Five pairs in 10 levels of a Dirac cone, with a coupling of finite range in energy

A grain has 10 twofold levels at ε₁, …, ε₁₀ = 0, 0.5, 1.1, 1.9, 3, 6, 7.1, 7.9, 8.5, 9. With b_i† creating a pair in level i and n_i = b_i†b_i = 0 or 1, H = Σ 2ε_i n_i − Σ G_ij b_i†b_j, where G_ij = 1 for |i − j| ≤ 2 and 0 beyond. Bound the lowest energy E of 10 electrons that are all paired (252 states).

After allowing for any numerical error, bounds are rounded outwards (lower ones down, upper ones up). Gaps come from the printed numbers.

The best single filling of five levels gives E ≤ 13 − 5 = 8. Second-order perturbation theory lowers that by 1²/6 + 1²/8.2 + 1²/8.2 ≈ 0.411, to 7.589, which the bounds below show to be over E. ⟨H⟩ is linear in the positive matrix P_ij = ⟨b_i†b_j⟩ of trace 5, and a single pair's energies are ≥ −2.42, 0.11, 1.39, 3.16, …, so E ≥ 5·(−2.42) = −12.10. Yang's cap of 5·6/10 = 3 on P's eigenvalues gives E ≥ 3·(−2.42) + 2·0.11 ≥ −7.04.

Projected BCS gives E ≤ 7.5078 and diagonalization gives E ≤ 7.4767, a gain of 0.5233 on the single filling, and gaps are shares of that. Minimizing ⟨H⟩ under more and more conditions that every state obeys (⪰ 0 marks a Gram matrix) gives lower bounds:
(1) P ⪰ 0, ⟨n_i⟩ ≤ 1 and Σ⟨n_i⟩ = 5 (55 moments, 30 ms): E ≥ −6.6341, gap 2697%. This optimum has |P(1,2)| = 1.00, above √((1 − ⟨n₁⟩)(1 − ⟨n₂⟩)) = √((1 − 1.00)(1 − 1.00)), which (2) forbids.
(2) Holes, ⟨b_i b_j†⟩ ⪰ 0 (55 moments, 30 ms): E ≥ 7.4448, gap 6.1%.
(3) Positive density matrices for all 45 sets of two levels (100 moments, 0.1 s): E ≥ 7.4448, no gain to these digits.
(4) ⟨n_i n_j⟩ ⪰ 0 and Σ_j ⟨n_i n_j⟩ = 5⟨n_i⟩ (100 moments, 0.1 s): E ≥ 7.4512, gap 4.9%. This optimum violates (5), with the eigenvalue −0.0047 at k = 5.
(5) The 20 matrices ⟨m b_i†b_j + (1 − m) b_j b_i†⟩ ⪰ 0, with m = n_k or 1 − n_k and i, j ≠ k (100 moments, 0.2 s): E ≥ 7.4733, gap 0.65%.
(6) Both halves of (5) separately, with Σ_(k≠i,j) ⟨n_k b_i†b_j⟩ = 4 P_ij for i ≠ j (460 moments, 0.4 s): E ≥ 7.4739, gap 0.54%.
At (5), dropping (2) gives 7.4728, (3) gives 7.4448 and (4) gives 7.4723.

Some of the moments at some of these optima (uncertified), beside the trial states':
optimum | (1) | (2) | (4) | (6) | projected BCS | diagonalization
⟨n₁⟩ | 1.00 | 1.00 | 1.00 | 1.00 | 1.00 | 1.00
⟨n₂⟩ | 1.00 | 1.00 | 1.00 | 1.00 | 1.00 | 1.00
⟨n₃⟩ | 1.00 | 1.00 | 1.00 | 1.00 | 1.00 | 1.00
⟨n₄⟩ | 1.00 | 0.97 | 0.97 | 0.98 | 0.98 | 0.98
⟨n₅⟩ | 0.92 | 0.92 | 0.93 | 0.93 | 0.93 | 0.93
⟨n₆⟩ | 0.06 | 0.08 | 0.07 | 0.07 | 0.07 | 0.07
⟨n₇⟩ | 0.01 | 0.03 | 0.03 | 0.02 | 0.02 | 0.02
⟨n₈⟩ | 0.001 | 0.003 | 0.002 | 0.002 | 0.002 | 0.002
⟨n₉⟩ | 0.0001 | 0.0006 | 0.0005 | 0.0004 | 0.0004 | 0.0004
P(5,1) | 0.96 | 0.002 | 0.002 | 0.002 | 0.001 | 0.001
P(5,4) | 0.96 | 0.04 | 0.04 | 0.04 | 0.04 | 0.04
P(5,6) | 0.24 | 0.22 | 0.20 | 0.20 | 0.21 | 0.19
P(5,7) | 0.11 | 0.16 | 0.16 | 0.15 | 0.12 | 0.14
P(5,10) | 0.003 | 0.01 | 0.01 | 0.01 | 0.005 | 0.005
P's top eigenvalue | 5.00 | 1.10 | 1.09 | 1.08 | 1.08 | 1.08

So E is 7.4739 to 7.4767, with the lower bound from step (6), whose own certificate isn't printed. Other sectors are bounded by separate runs of step (6) and of the trial states. With levels 5 and 6 blocked by single electrons (energy 3 + 6) and four pairs in the rest, the total is 11.9999 to 12.0001. Breaking that pair changes the energy by 4.5232 to 4.5262, against 3 without interaction. With levels 4 and 6 blocked by single electrons (energy 1.9 + 6) and four pairs in the rest, the total is 12.9753 to 12.9754. Breaking that pair changes the energy by 5.4986 to 5.5015, against 4.1 without interaction.